H₄³⁺ as a tall trigonal pyramid: a lower bound from the local energy, built term by term

An electron moves around these fixed nuclei, with positions (x, y, z) in bohr:
  1: charge 1 at (0, 0, 0.75)
  2: charge 1 at (0.46, 0, −0.25)
  3: charge 1 at (−0.23, 0.4, −0.25)
  4: charge 1 at (−0.23, −0.4, −0.25)
E is the ground-state energy. In atomic units, without the constant repulsion between the nuclei, H = −∇²/2 + V, where V is the sum over the nuclei of −(charge)/(distance from the nucleus). Write Δ for ∇².
A variational calculation with many Gaussians gives E ≈ −3.8174 (computed). The task is to prove a lower bound without a basis set.

Terms that are alike share a coefficient, and are written as sums:
  Σ is over all the nuclei
  Σ_A is over nucleus 1
  Σ_B is over nuclei 2, 3 and 4
  Σ_K is over the pairs (2, 3), (2, 4) and (3, 4), 0.80 apart
  Σ_L is over the pairs (1, 2), (1, 3) and (1, 4), 1.1 apart
  Σ_T is over the triple (2, 3, 4)
  Σ_U is over the triples (1, 2, 3), (1, 2, 4) and (1, 3, 4)
Inside a sum, a, b and d are the electron's distances from the first, second and third nucleus. So |∇a| = 1 and Δa = 2/a, and c = ∇a·∇b is the cosine of the angle between the directions to the two nuclei. Also r² = x² + y² + z².

The local energy of φ = exp(−S) is
  W = Hφ/φ = V + ΔS/2 − |∇S|²/2.
For any state ψ, integration by parts gives ⟨ψ|H − W|ψ⟩ = ∫|∇ψ − ψ∇φ/φ|²/2 ≥ 0, so E ≥ inf W (Barta's inequality). Here S must be finite inside the region. It may have cusps, but no kink across a surface, which would add a delta function to W. W is concave in the coefficients of S, so optimizing them is a convex problem with one constraint for each configuration, and only a few constraints are active. Adding a multiple of f to S changes W at the rate Δf/2 − ∇S·∇f. It can raise the best bound by at most its coefficient times the sum of these rates, weighted by the active constraints' Lagrange multipliers. Limits are for ε → 0⁺. Where W diverges, the constraint is that its leading coefficient is not negative, and the rates are those of that coefficient. The rates use the printed coefficients. Multipliers and optimized values are only computed. The multipliers add up to 1, apart from those where W diverges, and negligible ones are left out. “Proved” means that W ≥ the bound was verified for all configurations by interval arithmetic on boxes, with 1/r as a coordinate far away, and with each pole bounded through its coefficient. Proved bounds are rounded down, and the gaps and their percentages come from the bounds and E as printed.

Start with S = α Σ_A(a) + β Σ_B(a), a product of orbitals on all the nuclei. W's poles at the nuclei must not be negative, so α ≥ 1 and β ≥ 1. But far away all the ∇a are parallel, so |∇S|² tends to at least 16, and the best bound is only −8. S needs each cusp only near its own nucleus.

Each new term comes from a scan of simple ones, with additive constants sized from the variational calculation. Every candidate in turn is added, with all the coefficients roughly optimized, and one is picked by how close its bound comes to the computed E, with a penalty for a long formula. The other candidates shown are sampled afterwards, favouring those that gain, but leaving out any that beat it or nearly tie. Pairs of the candidates shown are tried too, though some may be skipped. A pair is kept only if it looks clearly better than those tried that include the term picked and have no tiny coefficient. The search also tries dropping a term that it added earlier. These tries are reported only when they are adopted.

Round 1. About 140 candidates are tried for a term γf, including these:
  f = Σ_L(a/(1 + b)), Δf = Σ_L(2/(a(1 + b)) − 2a/(b(1 + b)²) − 2c/(1 + b)² + 2a/(1 + b)³).
  f = ln(Σ(exp(−1.2a))), for which, with m for the sum, ∇m = Σ((−1.2 exp(−1.2a))∇a), Δm = Σ((1.44 − 2.4/a) exp(−1.2a)) and Δf = Δm/m − |∇m|²/m².
  f = Σ_L(ln(0.5 + ab)), Δf = Σ_L(2a/(b(0.5 + ab)) + 2b/(a(0.5 + ab)) + 2c/(0.5 + ab) − a²/(0.5 + ab)² − b²/(0.5 + ab)² − 2abc/(0.5 + ab)²).
  f = Σ_T(ln(a + b + d)).
  f = ln(Σ(a)), for which, with m for the sum, ∇m = Σ((1)∇a), Δm = Σ(2/a) and Δf = Δm/m − |∇m|²/m².
  f = Σ_L(a/(a + b)), Δf = Σ_L(2/(a(a + b)) − 2(2 + c)/(a + b)² − 2a/(b(a + b)²) + 4a(1 + c)/(a + b)³).
With all the coefficients optimized again:
  f | best γ | bound
  Σ_L(a/(1 + b)) | −0.79 | −4.72
  ln(Σ(exp(−1.2a))) | −1.5 | −3.94
  Σ_L(ln(0.5 + ab)) | 0.47 | −4.68
  Σ_T(ln(a + b + d)) | 0.36 | −6.45
  ln(Σ(a)) | 0.75 | −6.74
  Σ_L(a/(a + b)) | no gain (meaning under about 1% of what is left to gain)
Keep ln(Σ(exp(−1.2a))), so that S = α Σ_A(a) + β Σ_B(a) + γ ln(Σ(exp(−1.2a))).
With γ = −1.5, β = 0.17 and α = 0.08, E ≥ −3.944 is proved, which leaves a gap of 0.13 to the computed E.
At the optimum, the active constraints are:
  (1) (0.3, 0.5, 0), 0.58 from nucleus 2: multiplier 0.66
  (2) (0.74, 0, −0.23), 0.28 from nucleus 2: multiplier 0.34

Round 2. About 120 candidates are tried for a term δf, including these:
  f = ln(2 + r²), Δf = 6/(2 + r²) − 4r²/(2 + r²)².
  f = Σ_L(ln(0.5 + (a − b)²)), Δf = Σ_L(4(a − b)/(a(0.5 + (a − b)²)) − 4(a − b)/(b(0.5 + (a − b)²)) + 4(1 − c)/(0.5 + (a − b)²) + 8(a − b)²(c − 1)/(0.5 + (a − b)²)²).
  f = Σ_U(abd/(a + b + d)²).
  f = Σ_K((a − b)⁴), Δf = Σ_K(8(a − b)³/a − 8(a − b)³/b + 24(1 − c)(a − b)²).
With all the coefficients optimized again:
  f | rates at (1), (2) | weighted sum | best δ | bound
  ln(2 + r²) | 0.35, −0.29 | 0.13 | 0.83 | −3.857
  Σ_L(ln(0.5 + (a − b)²)) | 4.7, 0.60 | 3.3 | 0.0080 | −3.919
  Σ_U(abd/(a + b + d)²) | −0.18, 0.078 | −0.092 | −0.23 | −3.922
  Σ_K((a − b)⁴) | 0.61, −7.9 | −2.3 | −0.0078 | −3.931
Keep ln(2 + r²), so that S = α Σ_A(a) + β Σ_B(a) + γ ln(Σ(exp(−1.2a))) + δ ln(2 + r²).
With δ = 0.8, γ = −1.77, β = −0.039 and α = −0.168, E ≥ −3.858 is proved, which leaves a gap of 0.041.
At the optimum, the active constraints are:
  (1) (0.87, 0.01, 0.14), 0.57 from nucleus 2: multiplier 0.72
  (2) (0, 0, −0.2), 0.46 from nuclei 2, 3 and 4: multiplier 0.19
  (3) (0.54, 0, −0.16), 0.12 from nucleus 2: multiplier 0.09

Round 3. About 120 candidates are tried for a term ηf, including these:
  f = ln(Σ(1/(3 + a)²)), for which, with m for the sum, ∇m = Σ((−2/(3 + a)³)∇a), Δm = Σ(6/(3 + a)⁴ − 4/(a(3 + a)³)) and Δf = Δm/m − |∇m|²/m².
  f = Σ_A(ln(0.2 + a²)), Δf = Σ_A(6/(0.2 + a²) − 4a²/(0.2 + a²)²).
  f = z/√(2 + r²), Δf = 3r²z/((2 + r²)²√(2 + r²)) − 5z/((2 + r²)√(2 + r²)).
One more from the sample is left out, because its weighted sum of rates is unreliable.
With all the coefficients optimized again:
  f | rates at (1), (2), (3) | weighted sum | best η | bound
  ln(Σ(1/(3 + a)²)) | 0.406, −0.856, −1.30 | 0.013 | 0.95 | −3.853
  Σ_A(ln(0.2 + a²)) | −0.98, 0.99, 0.32 | −0.49 | −0.017 | −3.848
  z/√(2 + r²) | −0.43, 0.27, −0.29 | −0.28 | −0.013 | −3.853
Keep Σ_A(ln(0.2 + a²)), so that S = α Σ_A(a) + β Σ_B(a) + γ ln(Σ(exp(−1.2a))) + δ ln(2 + r²) + η Σ_A(ln(0.2 + a²)).
With η = −0.017, δ = 0.83, γ = −1.78, β = −0.0465 and α = −0.15, E ≥ −3.85 is proved, which leaves a gap of 0.033.

So far, S = −0.15 Σ_A(a) − 0.0465 Σ_B(a) − 1.78 ln(Σ(exp(−1.2a))) + 0.83 ln(2 + r²) − 0.017 Σ_A(ln(0.2 + a²))
gives E ≥ −3.85. The gap is 0.85% of the binding energy, −E.

The search went further. Those steps are left out, as each gained little or was not proved, but they did lead to a better bound. The best one proved is E ≥ −3.848, which leaves a gap of 0.031, and comes from
  S = −0.138 Σ_A(a) − 0.044 Σ_B(a) − 1.78 ln(Σ(exp(−1.2a))) + 0.84 ln(2 + r²) − 0.025 Σ_A(ln(0.2 + a²)) + 0.003 Σ_B(1/(0.5 + a²)).